Which excitation classes a density-matrix bound needs: peroxynitrous acid (HOONO) with N–O2 at 2.7 Å, (8e, 8o)

The model geometry is planar Cs, with these bond lengths in Å: O1–O2 1.42; N–O2 1.36; N–O3 1.17; O1–H 0.97. Angles: N–O2–O1 112°, O3–N–O2 116°, H–O1–O2 98°. Dihedrals: O3–N–O2–O1 0°, N–O2–O1–H 180°. From there N–O2 is set to 2.7 Å, the pieces moving rigidly. H is the Coulomb Hamiltonian of 8 electrons in the 8 natural orbitals of a ¹A′ CASSCF/cc-pVDZ solution, with 12 inner orbitals (10 a′, 2 a″) kept full. This finite model is defined by its integrals in double precision, and its lower bounds say nothing about the continuum.

Orbitals (Cs labels; main atomic weights):
1 (a′): σ(O1–H); O1 2p 66%, H 1s 27%
2 (a′): σ(O1–O2); O2 2p 50%, O1 2p 49%
3 (a″): π(N–O3); O3 2p 60%, N 2p 39%
4 (a′): σ(N–O2); O2 2p 51%, N 2p 37%
5 (a′): σ*(N–O2); O2 2p 45%, N 2p 41%
6 (a″): π*(N–O3); N 2p 60%, O3 2p 38%
7 (a′): σ*(O1–O2); O2 2p 44%, O1 2p 43%
8 (a′): σ*(O1–H); H 1s 59%, O1 2p 22%, non-valence 11%

The determinant Φ with occupations |22220000⟩ lies at −279.2064 hartree. E is H's lowest singlet eigenvalue, in millihartree (mEh) from there, and −E will be called the correlation energy. If operators are sorted by whether each index is filled or empty in Φ, which classes tighten the lower bound?

Energy bounds are rounded outwards (lower ones down, upper ones up). The gaps and percentages that follow come from the printed numbers.

⟨H⟩ is linear in the one- and two-electron density matrices (the moments), so its minimum under conditions that every state obeys is a lower bound, here certified in interval arithmetic. The minimizing moments are called the optimum. With annihilators a, occupations n = a†a and their total N, ⟨B†B⟩ ≥ 0 for any linear combination B of monomials aa (D), a†a† (Q) or a†a (G). For aaa (T1) or a†aa (T2), the three-electron terms cancel in ⟨B†B + BB†⟩ ≥ 0. The moments are spin-invariant, and obey the sum rules ⟨X(N − 8)⟩ = ⟨XS_z⟩ = 0 for X = 1 or a†a.

Full CI (924 ¹A′ functions) gives a state Ψ with the leading weights |22220000⟩ 0.565, |22202000⟩ 0.340, |22020200⟩ 0.029, |22002200⟩ 0.017, |20220020⟩ 0.016, |20202020⟩ 0.011 and occupations 1.975, 1.932, 1.903, 1.247, 0.755, 0.097, 0.068, 0.023. With such a weight, Φ may lie well above the Hartree–Fock determinant, which would make relative gaps look smaller. Ψ proves E ≤ −322.640 and is numerically exact, so a lower bound's gap to that is its own slack. DQG gives E ≥ −333.18 in 0.2 s, a gap of 10.54 mEh, or 3.3% of the correlation energy.

Write o for an annihilator on the filled orbitals 1, 2, 3 and 4, and v for one on the empty 5, 6, 7 and 8. The column Φ has ⟨B†B⟩, or ⟨B†B + BB†⟩, in Φ for a monomial B on distinct spin orbitals. Moments are uncertified. Barring one class of monomials from the B of DQG gives:
class | monomials | Φ | E ≥ without it | factor on the gap
oo (D) | C(8,2) = 28 | 1 | −337.53 | ×1.41
ov (D) | 8×8 = 64 | 0 | −336.59 | ×1.32
vv (D) | C(8,2) = 28 | 0 | −339.31 | ×1.58
o†o† (Q) | C(8,2) = 28 | 0 | −337.58 | ×1.42
o†v† (Q) | 8×8 = 64 | 0 | −336.44 | ×1.31
v†v† (Q) | C(8,2) = 28 | 1 | −337.16 | ×1.38
o†o (G) | 8×8 = 64 | 0 | −1746 | ×135
o†v (G) | 8×8 = 64 | 0 | −868 | ×51.7
v†o (G) | 8×8 = 64 | 1 | −788 | ×44.2
v†v (G) | 8×8 = 64 | 0 | −1738 | ×134

Without vv, the optimum violates D, for example on orbitals 4 [σ(N–O2)], 5 [σ*(N–O2)] and 6 [π*(N–O3)]. Take B₁ = a₆↓a₆↑ and B₂ = a₅↓a₄↑.
rounded mean of | Ψ | optimum
B₁†B₁ = n₆↑n₆↓ | 0.048 | 0.045
B₂†B₂ = n₄↑n₅↓ | 0.002 | 0.003
B₁†B₂ = a†₆↑a†₆↓a₅↓a₄↑ | 0.000 | −0.059
In the last column the cross term's size exceeds the Cauchy–Schwarz limit √(0.045×0.003) = 0.012. For B = B₁ + B₂, ⟨B†B⟩ = 0.045 + 0.003 − 2×0.059 = −0.070, against 0.050 in Ψ.

Without o†o†, the optimum violates Q, for example on orbitals 3 [π(N–O3)], 4 [σ(N–O2)] and 5 [σ*(N–O2)]. Take B₁ = a†₃↑a†₃↓ and B₂ = a†₄↑a†₅↓.
rounded mean of | Ψ | optimum
B₁†B₁ = (1−n₃↑)(1−n₃↓) = 1 − n₃↑ − n₃↓ + n₃↑n₃↓ | 0.048 | 0.045
B₂†B₂ = (1−n₄↑)(1−n₅↓) = 1 − n₄↑ − n₅↓ + n₄↑n₅↓ | 0.001 | 0.010
B₁†B₂ = a₃↓a₃↑a†₄↑a†₅↓ = a†₄↑a†₅↓a₃↓a₃↑ | 0.000 | −0.039
In the last column the cross term's size exceeds the Cauchy–Schwarz limit √(0.045×0.010) = 0.021. For B = B₁ + B₂, ⟨B†B⟩ = 0.045 + 0.010 − 2×0.039 = −0.023, against 0.049 in Ψ.

Without o†o, the optimum violates G, for example on orbitals 2 [σ(O1–O2)], 4 [σ(N–O2)] and 5 [σ*(N–O2)]. Take B₁ = a†₂↑a₅↓ and B₂ = a†₂↑a₄↓.
rounded mean of | Ψ | optimum
B₁†B₁ = (1−n₂↑)n₅↓ = n₅↓ − n₂↑n₅↓ | 0.014 | 0.019
B₂†B₂ = (1−n₂↑)n₄↓ = n₄↓ − n₂↑n₄↓ | 0.020 | −0.067
B₁†B₂ = (1 − n₂↑)a†₅↓a₄↓ | 0.000 | −0.322
The last column's −0.067 for B₂ is already impossible, and the cross term makes it worse. For B = B₁ + B₂, ⟨B†B⟩ = 0.019 − 0.067 − 2×0.322 = −0.692, against 0.034 in Ψ.

Now add one three-index class to DQG. An eigenvalue is the least value of a condition's mean square over B with coefficients of norm 1, here at the DQG optimum (– if above −10⁻⁵).
class | monomials | Φ | eigenvalue | E ≥ | gap closed
ooo (T1) | C(8,3) = 56 | 1 | – | −333.18 | 0%
oov (T1) | C(8,2)×8 = 224 | 0 | −0.014 | −331.15 | 19%
ovv (T1) | 8×C(8,2) = 224 | 0 | −0.012 | −331.24 | 18%
vvv (T1) | C(8,3) = 56 | 1 | – | −333.18 | 0%
o†oo (T2) | 8×C(8,2) = 224 | 0 | −0.0024 | −333.17 | 0.1%
o†ov (T2) | 8×8×8 = 512 | 0 | −0.011 | −331.17 | 19%
o†vv (T2) | 8×C(8,2) = 224 | 1 | – | −333.18 | 0%
v†oo (T2) | 8×C(8,2) = 224 | 1 | – | −333.18 | 0%
v†ov (T2) | 8×8×8 = 512 | 0 | −0.0095 | −331.14 | 19%
v†vv (T2) | 8×C(8,2) = 224 | 0 | −0.0066 | −333.16 | 0.2%

Within v†ov, the DQG optimum violates T2, for example on orbitals 2 [σ(O1–O2)], 5 [σ*(N–O2)] and 7 [σ*(O1–O2)]. For B = a†₅↓a₇↑a₂↑ (braces are anticommutators), {B†, B} = n₂↑(1−n₅↓)n₇↑ + (1−n₂↑)n₅↓(1−n₇↑) = n₅↓ − n₂↑n₅↓ + n₂↑n₇↑ − n₅↓n₇↑ has the rounded mean 0.000 in Ψ, but −0.007 in that optimum. Alone, this inequality gives E ≥ −332.94, closing 2.3% of the gap.

Two classes in the same B also bring their cross terms. The best six of the 21 pairs within T1 or T2:
pair | their separate shares | E ≥ | gap closed
oov with ovv | 19% and 18% | −327.05 | 58%
o†ov with v†ov | 19% and 19% | −327.63 | 53%
o†oo with v†ov | 0.1% and 19% | −329.88 | 31%
o†ov with v†vv | 19% and 0.2% | −329.95 | 31%
o†oo with o†ov | 0.1% and 19% | −330.11 | 29%
v†ov with v†vv | 19% and 0.2% | −330.18 | 28%

Across oov and ovv, the DQG optimum violates T1, for example on orbitals 1 [σ(O1–H)], 4 [σ(N–O2)], 5 [σ*(N–O2)] and 8 [σ*(O1–H)]. Take B₁ = a₈↑a₅↓a₁↑ and B₂ = a₈↓a₄↑a₁↑.
rounded mean of | Ψ | DQG
{B₁†, B₁} = n₁↑n₅↓n₈↑ + (1−n₁↑)(1−n₅↓)(1−n₈↑) = 1 − n₁↑ − n₅↓ − n₈↑ + n₁↑n₅↓ + n₁↑n₈↑ + n₅↓n₈↑ | 0.0012 | 0.0035
{B₂†, B₂} = n₁↑n₄↑n₈↓ + (1−n₁↑)(1−n₄↑)(1−n₈↓) | 0.0018 | −0.0003
{B₁†, B₂} = [n₁↑ + (1−n₁↑)]a†₅↓a†₈↑a₈↓a₄↑ = a†₅↓a†₈↑a₈↓a₄↑ | −0.0001 | −0.0037
The last column's −0.0003 for B₂ is already impossible, and the cross term makes it worse. For B = B₁ + B₂, ⟨B†B + BB†⟩ = 0.0035 − 0.0003 − 2×0.0037 = −0.0042, against 0.0028 in Ψ. Alone, this 2×2 block gives E ≥ −333.11, closing 0.7% of the gap.

Across o†ov and v†ov, the DQG optimum violates T2, for example on orbitals 4 [σ(N–O2)], 5 [σ*(N–O2)] and 6 [π*(N–O3)]. Take B₁ = a†₄↓a₅↑a₄↑ and B₂ = a†₆↓a₆↑a₄↑.
rounded mean of | Ψ | DQG
{B₁†, B₁} = n₄↑(1−n₄↓)n₅↑ + (1−n₄↑)n₄↓(1−n₅↑) = n₄↓ − n₄↑n₄↓ + n₄↑n₅↑ − n₄↓n₅↑ | 0.004 | 0.003
{B₂†, B₂} = n₄↑n₆↑(1−n₆↓) + (1−n₄↑)(1−n₆↑)n₆↓ | 0.000 | 0.001
{B₁†, B₂} = [n₄↑ + (1−n₄↑)]a†₅↑a†₆↓a₆↑a₄↓ = a†₅↑a†₆↓a₆↑a₄↓ | 0.000 | 0.007
In the last column the cross term's size exceeds the Cauchy–Schwarz limit √(0.003×0.001) = 0.002. For B = B₁ − B₂, ⟨B†B + BB†⟩ = 0.003 + 0.001 − 2×0.007 = −0.010, against 0.004 in Ψ. Alone, this 2×2 block gives E ≥ −333.11, closing 0.7% of the gap.

From the best pair, classes are added according to the eigenvalue that they expose at the last optimum.
added | eigenvalue | spin-adapted operators | E ≥ | gap over −E | DQG gap closed | seconds
oov, ovv | −0.017 | 176 | −327.05 | 1.4% | 58% | 0.4
vvv | −0.0041 | 200 | −325.69 | 0.95% | 71% | 0.4
ooo | −0.0016 | 224 | −325.11 | 0.77% | 77% | 0.5
o†oo | −0.00052 | 312 | −325.10 | 0.76% | 77% | 0.6
o†vv, v†ov | −0.012 | 592 | −324.71 | 0.64% | 80% | 1.0
o†ov | −0.0018 | 784 | −324.071 | 0.44% | 86% | 2.2
v†oo | −0.0013 | 872 | −323.882 | 0.38% | 88% | 2.8
v†vv | −0.00047 | 960 | −323.104 | 0.14% | 96% | 4.0

With 18% of the operators, oov and ovv bring 61% of what all of T1 and T2 bring.